Whole electrons as constraints: H₂GeB as the B–Ge bond stretches, (5e, 6o)

The model geometry is Cs, with these bond lengths in Å: B–Ge 2.02; each Ge–H 1.56. Angles: H1–Ge–H2 106°, H1–Ge–B 107°. From there B–Ge is set to r = 2.02, 4, 5 and 6.5 Å, the pieces moving rigidly. At each point H is the Coulomb Hamiltonian of 5 electrons in the 6 active orbitals of a ²A′ CASSCF/def2-SVP solution, with 17 inner orbitals (12 a′, 5 a″) kept full. This finite model is defined by its integrals in double precision, and its lower bounds say nothing about the continuum.

The active orbitals are rotated to diagonalize their Löwdin population on one side of the bond, A (B), assigned to A if that exceeds ½, and made natural within each side. At 6.5 Å, A has orbitals 1, 2, 3 and 4 of these (Cs labels):
1 (a′): B 2s
2 (a′): B 2p
3 (a″): B 2p
4 (a′): B 2p
5 (a′): on Ge; Ge 4s 56%, Ge 4p 42%
6 (a′): Ge 4p

E(r) is H's lowest doublet eigenvalue, in millihartree (mEh) from −2100.814 hartree, and the stretching energy is E(6.5 Å) − E(2.02 Å). Do the density-matrix lower bounds share out fractions of an electron, and what does it buy to forbid that?

Energy bounds are rounded outwards (lower ones down, upper ones up). The gaps and percentages that follow come from the printed numbers, and are rounded up where marked ≤.

⟨H⟩ is linear in the one- and two-electron density matrices (the moments), so its minimum under conditions that every state obeys is a lower bound, here certified in interval arithmetic. The minimizing moments are called the optimum. With annihilators a, occupations n = a†a and their total N, ⟨B†B⟩ ≥ 0 for any linear combination B of monomials aa (D), a†a† (Q) or a†a (G). For aaa (T1) or a†aa (T2), the three-electron terms cancel in ⟨B†B + BB†⟩ ≥ 0. With S_z = S = 1/2, the sum rules are ⟨X(N↑ − 3)⟩ = ⟨X(N↓ − 2)⟩ = ⟨XS₊⟩ = 0 for X = 1 or a†a.

A count K, meaning a sum of occupations with integer coefficients, has integer eigenvalues, so ⟨(K − j)(K − j − 1)⟩ ≥ 0 for every whole j. This cut is linear in the moments. It says that if ⟨K⟩ has the fractional part f, then K's variance is at least f(1 − f), where G only asks for 0.

Full CI gives a numerically exact trial state Ψ, and a stretching energy of 57.14 mEh. Each lower bound below is followed by its gap to the trial energy, as a share of that. N_A counts the active electrons on A, and is listed by its mean and variance (rounded and uncertified).
r | E ≤ | N_A in Ψ | E ≥ by DQG | its N_A | E ≥ by DQG+T1+T2 | its N_A
2.02 Å | −0.121 | 2.966, 0.516 | −9.32 (16%) | 2.976, 0.470 | −0.280 (0.28%) | 2.966, 0.514
4 Å | 55.665 | 2.996, 0.016 | 53.58 (3.6%) | 2.996, 0.018 | 55.658 (0.012%) | 2.996, 0.016
5 Å | 56.568 | 3.000, 0.001 | 55.303 (2.2%) | 2.999, 0.002 | 56.566 (≤ 0.0036%) | 3.000, 0.001
6.5 Å | 57.019 | 3.000, 0.000 | 55.865 (2.0%) | 3.000, 0.000 | 57.018 (≤ 0.0018%) | 3.000, 0.000
At 6.5 Å neither optimum clearly breaks the cut for N_A, but other counts can still be too sharp.

At 6.5 Å, Ψ has the leading weights |210020⟩ 0.908, |210002⟩ 0.035, |012020⟩ 0.027, |010220⟩ 0.027 (digits are occupations), and the mean occupations 1.89, 1.00, 0.06, 0.06, 1.93, 0.07. The DQG optimum has 1.88, 0.98, 0.07, 0.07, 1.92, 0.08. A search over coefficients 0 and ±1 now adds, at first one at a time, cuts that are violated by over 0.001 (n with no arrow counts both spins). Each line describes the optimum under the cuts above it, only the first few are shown, and a sum marked ≈ was taken before rounding. From DQG, each line's cut is the best of up to six tried.

From DQG, where E ≥ 55.865:
K = n₄↓ + n₅ + n₆ − n₃↓ − n₄↑ has the mean 1.961 and the variance 0.027, below 0.961×0.039 = 0.037 (in Ψ, 1.972 and 0.028). Imposing ⟨(K − 1)(K − 2)⟩ ≥ 0 gives E ≥ 56.006, with 12% of the gap closed.
K = n₁↓ + n₂↑ + n₄↑ − n₁↑ − n₄↓ has the mean 0.984 and the variance 0.004, below 0.984×0.016 = 0.016 (in Ψ, 1.000 and 0.000). Imposing ⟨K(K − 1)⟩ ≥ 0 gives E ≥ 56.106, with 21% of the gap closed so far.
K = n₂↓ + n₃↓ + n₅ + n₆ − n₃↑ − n₄↓ has the mean 1.956 and the variance 0.030, below 0.956×0.044 = 0.042 (in Ψ, 1.972 and 0.028). Imposing ⟨(K − 1)(K − 2)⟩ ≥ 0 gives E ≥ 56.161, with 26% of the gap closed so far.
K = n₁↓ + n₂ + n₃↑ − n₁↑ − n₃↓ has the mean 0.9882 and the variance 0.0028, below 0.9882×0.0118 = 0.0117 (in Ψ, 1.0000 and 0.0000). Imposing ⟨K(K − 1)⟩ ≥ 0 gives E ≥ 56.187, with 28% of the gap closed so far.

At 4 Å, the orbitals are 1 [B 2s, a′], 2 [B 2p, a′], 3 [B 2p, a′], 4 [B 2p, a″], 5 [on Ge, a′] and 6 [Ge 4p, a′], with the first 4 on A. Ψ has the leading weights |210020⟩ 0.893, |210002⟩ 0.034, |010220⟩ 0.027, |012020⟩ 0.027, and the mean occupations 1.88, 0.99, 0.06, 0.06, 1.92, 0.08. The DQG optimum has 1.87, 0.97, 0.08, 0.08, 1.91, 0.09.

From DQG, where E ≥ 53.58:
K = n₃↓ + n₄↑ − n₄↓ has the mean 0.0456 and the variance 0.0360, below 0.0456×0.9544 = 0.0435 (in Ψ, 0.0306 and 0.0297). Imposing ⟨K(K − 1)⟩ ≥ 0 gives E ≥ 53.65, with 3.4% of the gap closed.
K = n₂↑ + n₄↑ − n₄↓ has the mean 0.968 and the variance 0.019, below 0.968×0.032 = 0.031 (in Ψ, 0.991 and 0.008). Imposing ⟨K(K − 1)⟩ ≥ 0 gives E ≥ 53.729, with 7.1% of the gap closed so far.
K = n₁↑ + n₃↑ + n₄↓ has the mean 1.0156 and the variance 0.0114, below 0.0156×0.9844 = 0.0154 (in Ψ, 1.0016 and 0.0039). Imposing ⟨(K − 1)(K − 2)⟩ ≥ 0 gives E ≥ 53.766, with 8.9% of the gap closed so far.

The lower bounds after up to 65 such cuts each (at most 12 a round), with the share of each gap that the cut for N_A alone closes, and that all of them close (– if the search found none violated by over 0.001 at the start, or there was no gap):
r | DQG and cuts | N_A alone | all cuts | DQG+T1+T2 and cuts | N_A alone | all cuts
2.02 Å | −9.32 (16%) | – | – | −0.280 (0.28%) | – | –
4 Å | 53.772 (3.3%) | – | 9.2% | 55.658 (0.012%) | – | –
5 Å | 55.744 (1.4%) | – | 35% | 56.566 (≤ 0.0036%) | – | –
6.5 Å | 56.389 (1.1%) | – | 45% | 57.018 (≤ 0.0018%) | – | –

At 6.5 Å, DQG with cuts (14 s, the whole search included) is still looser than DQG+T1+T2 without (3.7 s). In this orbital space the stretching energy is at least 55.865 − (−0.121) = 55.986 mEh by DQG, and at least 57.018 − (−0.121) = 57.139 by DQG+T1+T2.